The dipole moment μ_z of IF from density matrices under an energy cap

IF has a bond of 1.92 Å, with z pointing from I to F. Ĥ is the Coulomb Hamiltonian of 10 electrons (24 more are frozen) in 8 orbitals: 3π⁴ 7σ² 4π⁴ of Hartree–Fock (RHF) in def2-TZVP (whose core potential replaces a further 28 electrons, not counted in the labels), and the span of their 3 most occupied MP2 natural virtuals. Its rounded integrals define a finite-basis problem, not the continuum one. Energies are in mEh, with totals counted from E(RHF) = −396.098 Eh. The Fock levels are 3π −662, 7σ −629, 4π −404, 8σ 262 and 5π 1027. Percentages are uncertified weights of vectors in excitations i → a of the RHF determinant (only the largest are listed).

ψ is the lowest of 326 ¹A₁ states (in C₂v), and A is the dipole moment μ_z, Σqz over all charges q, about the centre of nuclear charge (in D). Operators are projected on these states. Enclose ⟨A⟩ in ψ by semidefinite programs over the 337 elements of the one- and two-electron density matrices, given the electron number N, the spin S and an upper bound U on the energy. Bounds are rounded outwards. Widths are taken from the printed bounds; other table entries, intermediate steps and diagnostics use unrounded values.

The one-electron matrix of A has the rounded eigenvalues −7.9 (×2), −6.75, −5.75 (×2), 0.7, 2.06 (×2), and the frozen electrons add 30.71. Filling the unrounded ones from either end with 5 pairs gives A₋ = −37.4 ≤ A ≤ A₊ = 17.4. Shell by shell, RHF gives 30.707 (frozen electrons) − 4×7.409 (3π) − 2×4.289 (7σ) + 4×1.270 (4π) ≈ −2.43. Every state has ⟨O†O⟩ ≥ 0 for O ~ aa (D), a†a† (Q) and a†a (G), and ⟨O†O + OO†⟩ ≥ 0 for aaa (T1) and a†aa (T2). For O ~ a†a that keep its spin and spatial symmetry, the eigenstate ψ also obeys 7 Brillouin equations ⟨[Ĥ, O]⟩ = 0 (B) and, being the lowest, stability, ⟨[O†, [Ĥ, O]]⟩ ≥ 0 (St). So ⟨A⟩ lies between the extremes of A over all density matrices that pass these tests and have ⟨Ĥ⟩ ≤ U; no gap is needed. With U = −87.29, from full CI, verified dual solutions give these intervals, whose widths are in units of 0.165, the distance from RHF's −2.426 to the uncertified true −2.261:
conditions | largest block | seconds | energy ≥ | ⟨A⟩ | width
D and occupations ≤ 2 | 15 | 0.21 | −7528 | [−30.1, 14.4] | 270
DQ | 15 | 0.27 | −504 | [−10.1, 4.7] | 90
DQG | 22 | 0.68 | −91.3 | [−3.0, −1.5] | 9.1
DQG + B | 22 | 0.61 | −91.3 | [−2.40, −2.08] | 1.9
DQG + T1 + T2 | 144 | 20 | −87.50 | [−2.43, −2.09] | 2.1
DQG + T1 + T2 + B | 144 | 19 | −87.50 | [−2.291, −2.227] | 0.39

B removes 79% of the DQG width. It cannot raise the energy bound, since the relaxed set is closed under orbital rotations. T1 and T2 take the distance from that bound to U from 4.01 to 0.21, for which a square-root law predicts a width of 1.5×√(0.21/4.01) ≈ 0.34; it is 0.34. Keeping occupations between 0 and 2, DQG + B gives [−2.42, −2.03] without D, [−2.58, −1.85] without Q and [−6.0, 2.5] without G.

On states of this N and S, with the squares O†O sorted by O's spin, the DQG certificates read, with rounded multipliers, A + 3.0 ⪰ 0.0921(U − Ĥ) + squares, whose mean in ψ includes 71% from singlet G, 10% from triplet G and 9.2% from singlet Q; and −1.5 − A ⪰ 0.0932(U − Ĥ) + squares, whose mean in ψ includes 74% from singlet G, 9.2% from triplet G and 7.7% from singlet Q. DQG's extreme one-electron density matrices (uncertified) differ most in:
element | of A | at the minimum | in ψ | at the maximum
7σ–8σ | 3.5 | −0.067 | 0.009 | 0.090
4π–5π | 1.88 | −0.032 | −0.007 | 0.013
3π–5π | 0.18 | 0.026 | 0.011 | −0.005
7σ | −4.29 | 1.964 | 1.965 | 1.955
The minimum has |⟨[Ĥ, O]⟩| = 140 for the rotation of 7σ into 8σ, and a violated doublet T2 condition, led by a†(5π) a(5π) a(3π). The maximum has |⟨[Ĥ, O]⟩| = 150 for the rotation of 7σ into 8σ, and a violated doublet T2 condition, led by a†(5π) a(5π) a(3π).

Looser caps give these intervals, beside the extremes over genuine states under the same cap:
cap U | all ¹A₁ states (uncertified) | DQG | DQG + B | DQG + B + St
none | – | [−37.4, 17.4] | [−35.7, 17.2] | [−15.2, 6.4]
0 (RHF) | [−5.7, 1.2] | [−5.8, 1.3] | [−3.2, −1.0] | [−3.2, −1.0]
−83.6 (CISD) | [−3.0, −1.6] | [−3.3, −1.2] | [−2.46, −2.00] | [−2.46, −2.00]
−87.29 (full CI) | [−2.296, −2.225] | [−3.0, −1.5] | [−2.40, −2.08] | [−2.40, −2.08]

Under the RHF and CISD caps, DQG + B gives a narrower interval than perfect knowledge of which density matrices belong to states would. With no cap, B and St leave 39% of DQG's interval, and B alone 97%. The RHF value, −2.4255, is first excluded by DQG + B, and DQG + T1 + T2 + B proves that correlation in this space raises ⟨A⟩ by 0.134 to 0.199 D. ⟨A⟩ is negative, as DQG is the first to prove, so that the F end is the negative one.